Is there a gap in a four-state chain with the moves 03 ↔ 22, 12 ↔ 33 and 13 ↔ 32?

Each site of an infinite chain has the states |0⟩, |1⟩, |2⟩, |3⟩, and H = Σhᵢ, where hᵢ acts on 2 consecutive sites as P₁ + 3P₂ + P₃ + P₄, with orthogonal projectors on
P₁: |03⟩ − |22⟩
P₂: 3|12⟩ − 2|33⟩
P₃: |13⟩ − 2|32⟩
P₄: |11⟩
Bound Δ, the infimum of the positive spectrum over all finite defects and domain walls between zero-energy states.

All bounds are rounded outwards (lower ones down, upper ones up). The percentage width comes from the printed bounds.

Up to period 3, the repeating patterns on which no term acts are 0, 01, 02, 001, 002, 021 and 023.

Upper bounds. H maps a finite defect in such patterns only to other shapes and positions of it, and any positive level among these is at least Δ. A search of hundreds of defects for low levels gave these examples:
- …000 13 000…, …000 32 000…, …000 222 000… and …000 203 000… form a closed class, which stays in place. On it 10H = [[2,−4,0,0], [−4,13,−5,0], [0,−5,10,−5], [0,0,−5,5]]. Here there is 1 zero mode, and the next level is (10 − √65)/10 ≤ 0.1938.
- …000 21123 000…, …000 21333 000…, …000 23233 000…, …000 21312 000… and …000 23212 000… form a closed class, which stays in place. On it 65H = [[200,−90,0,0,0], [−90,133,−26,−90,0], [0,−26,112,0,−90], [0,−90,0,148,−26], [0,0,−90,−26,187]]. Here the lowest level is at most 0.1398, a root of 845x⁴ − 9295x³ + 33704x² − 41616x + 5184.
- …000 1103 000… belongs to a closed class of 12 shapes, which stays in place. Here the lowest level is at most 0.0278326.

On 3 sites, h₁+h₂ splits the strings on which it acts into connected classes:
003 022 (and 5 more with this spectrum): [[1,−1], [−1,1]]/2, eigenvalues 0, 1
011 (and 3 more with this spectrum): 1
012 033 223: [[54,−36,0], [−36,37,−13], [0,−13,13]]/26, characteristic polynomial x(13x² − 52x + 33), eigenvalues 0, (26 − √247)/13, (26 + √247)/13
013 032 203 222: [[2,−4,0,0], [−4,13,0,−5], [0,0,5,−5], [0,−5,−5,10]]/10, characteristic polynomial x(x − 1)(20x² − 40x + 7), eigenvalues 0, (10 − √65)/10, 1, (10 + √65)/10
103 122 313 332: [[65,−65,0,0], [−65,335,0,−180], [0,0,26,−52], [0,−180,−52,224]]/130, characteristic polynomial x(x − 1)(130x² − 520x + 159), eigenvalues 0, 0.334, 1, 3.67
111: 2
112 133 323: [[200,−90,0], [−90,73,−26], [0,−26,52]]/65, characteristic polynomial (x − 1)(65x² − 260x + 48), eigenvalues 0.194, 1, 3.81
113 132 303 322: [[12,−4,0,0], [−4,10,0,−4], [0,0,5,−5], [0,−4,−5,13]]/10, characteristic polynomial 25x⁴ − 100x³ + 131x² − 62x + 8, eigenvalues 0.204, 0.645, 1.36, 1.80
120 330 (and 2 more with this spectrum): [[27,−18], [−18,12]]/13, eigenvalues 0, 3
123 312 333: [[27,0,−18], [0,27,−18], [−18,−18,24]]/13, eigenvalues 0, 27/13, 51/13

Lower bounds. Let εₘ be the least nonzero level of m consecutive terms with open ends. Terms more than 1 apart commute, so their products are ≥ 0, and ‖h‖ ≤ 3. Squaring the block and adding its translates, as Knabe did, then gives Δ ≥ (mεₘ − 3)/(m − 1), which no length below makes positive. More flexibly, a semidefinite program makes Σᵢⱼhᵢhⱼ/(m − |i − j|) − γΣhᵢ/m + Y⊗1 − 1⊗Y ≥ 0 on the block, where Y acts on the excited states of m − 1 terms, within each class of strings that they connect. Over all translates Y cancels and only distant products are missing, so H² ≥ γH and Δ ≥ γ.
m | largest matrix | εₘ ≥ | in the class of | unknowns in Y | γ | seconds
2 | 4 | 0.1937 | 013 | 4 | fails (≈ −0.59) | 0.03
3 | 8 | 0.0289 | 0113 | 48 | fails (≈ −0.16) | 0.07
4 | 16 | 0.0278 | 01103 | 409 | 0.00283 | 0.8
5 | 32 | 0.0278 | 001103 | 2913 | 0.0278325 | 9

What mattered at m = 4. Each version of that inequality is limited by a worst block state (uncertified), whose products at distance 0, 1, … add up to about the best γ, in units of its energy. With Y = 0 it has 5, 66, 26, 3% of its energy on successive terms, whereas Y forces equal shares.
version | % of its energy in the leading parts of h | products by distance | γ
Y = 0 | P₄: 49, P₂: 33, P₃: 12, P₁: 6 | 1.667, −2.075, 0.012, 0.001 | none
no products beyond distance 1 | P₂: 28, P₁: 27, P₄: 26, P₃: 19 | 1.561, −1.839 | none
full | P₃: 34, P₁: 27, P₄: 21, P₂: 18 | 1.3513, −1.4781, 0.1286, 0.0010 | 0.00283

So 0.0278325 ≤ Δ ≤ 0.0278326, a width of under 0.001% of the upper bound.